First stop band for sound in a laminate of five layers

Longitudinal waves cross an infinite laminate of period 1, obeying −(p u′)′ = λ w u with λ = (2πν)². Its layers have thicknesses d = 0.35, 0.2, 0.05, 0.05 and 0.35, moduli p = 10, 20, 50, 1 and 2, and densities w = 1, 8, 3, 5 and 1. Bound the frequencies ν₁ and ν₂ at the edges of the first gap.

Bounds are rounded outwards (lower ones down, upper ones up). Percentages come from the printed numbers, and those after “at least” are rounded down.

The edges are the two lowest antiperiodic eigenvalues λⱼ = 1/xⱼ, and by Hadamard's theorem the period's transfer matrix has (2 + tr T)/4 = Π(1 − λxⱼ). A layer with r = d/p, m = wd and φ² = λrm multiplies (u, pu′) by [[cos φ, r sin φ/φ], [−λm sin φ/φ, cos φ]]. The running product T is a power series with exact rational coefficients, shown here cut short and rounded:

through layer | r | m | T₁₁ | T₁₂ | T₂₁ | T₂₂
1 | 0.035 | 0.35 | 1 − 0.006125λ + 6.2526×10⁻⁶λ² | 0.035 − 7.1458×10⁻⁵λ | −0.35λ + 0.00071458λ² | 1 − 0.006125λ + 6.2526×10⁻⁶λ²
2 | 0.01 | 1.6 | 1 − 0.017625λ + 8.2398×10⁻⁵λ² | 0.045 − 0.00043938λ | −1.95λ + 0.017581λ² | 1 − 0.070125λ + 0.00032959λ²
3 | 0.001 | 0.15 | 1 − 0.01965λ + 0.00010135λ² | 0.046 − 0.0005129λ | −2.1λ + 0.020375λ² | 1 − 0.07695λ + 0.00040092λ²
4 | 0.05 | 0.25 | 1 − 0.1309λ + 0.0014682λ² | 0.096 − 0.0047521λ | −2.35λ + 0.038933λ² | 1 − 0.0947λ + 0.0010406λ²
5 | 0.175 | 0.35 | 1 − 0.572775λ + 0.016645λ² | 0.271 − 0.026051λ | −2.7λ + 0.16029λ² | 1 − 0.158925λ + 0.0061033λ²

The full, unrounded product has
(2 + tr T)/4 ≈ 1 − 0.182925 λ + 0.00568702 λ² − 6.94336×10⁻⁵ λ³ + 4.55789×10⁻⁷ λ⁴ − 1.86828×10⁻⁹ λ⁵ + …

The xⱼ are the Green's operator's eigenvalues, all positive, and Newton's identities give its traces sₙ = Σ xⱼⁿ:
s₁ = Σr Σm/4 = 0.271×2.7/4 = 0.182925
s₂ ≈ 0.182925 s₁ − 0.00568702 × 2 ≈ 0.0220875
s₃ ≈ 0.182925 s₂ − 0.00568702 s₁ + 6.94336×10⁻⁵ × 3 ≈ 0.00320836
s₄ ≈ 0.182925 s₃ − 0.00568702 s₂ + 6.94336×10⁻⁵ s₁ − 4.55789×10⁻⁷ × 4 ≈ 0.000472155
s₅ ≈ 0.182925 s₄ − 0.00568702 s₃ + 6.94336×10⁻⁵ s₂ − 4.55789×10⁻⁷ s₁ + 1.86828×10⁻⁹ × 5 ≈ 6.95825×10⁻⁵

Since x₁ ≤ s₁, ν₁ ≥ 0.372 (Lyapunov, Krein). The ratio sₙ/sₙ₋₁ bounds x₁ from below, being a weighted mean of the xⱼ. Likewise the roots of (s₃ − xs₂)(s₅ − xs₄) = (s₄ − xs₃)² are Ritz values, and bound x₁ and x₂ from below. From these s₂ to s₅, x² − 0.16323x + 0.0023335 ≈ 0, so x₁ ≥ 0.14739 and x₂ ≥ 0.0158. Each leaves less of s₅ for the other: x₁⁵ + x₂⁵ ≤ s₅, with x₂ ≤ x₁, gives x₁ ≤ 0.14741 and x₂ ≤ 0.0304. The exact traces confirm all four. Without rounding, in terms of ν = 1/(2π√x), and ending at other traces, against a true gap of about 0.77765 (uncertified, from the roots of 2 + tr T):

last trace | ν₁ | ν₂ | share of the gap proved
1 | ≥ 0.372 | ≥ 0.526 | none
2 | [0.412, 0.459] | ≥ 0.540 | 10.4%
3 | [0.4144, 0.4176] | ≥ 0.695 | 35.7%
4 | [0.41453, 0.41470] | [0.853, 1.654] | 56.4%
5 | [0.4145440, 0.4145486] | [1.02, 1.27] | 77.9%
6 | [0.4145445, 0.4145447] | [1.124, 1.209] | 91.2%
7 | [0.4145445, 0.4145446] | [1.170, 1.197] | 97.1%
8 | [0.4145445, 0.4145446] | [1.1862, 1.1932] | 99.2%
9 | [0.4145445, 0.4145446] | [1.1906, 1.1925] | 99.8%

Nine traces take 36 ms and forbid 0.4145446 < ν < 1.1906, a band 97% as wide as its central frequency. By their upper bounds, the two edges supply at least 80% and 9.7% of s₁, and 99% and 0.17% of s₃. The travel time is Σ√(rm) ≈ 0.1107 + 0.1265 + 0.01225 + 0.1118 + 0.2475, so Bragg's condition gives ν ≈ 0.821, inside the gap.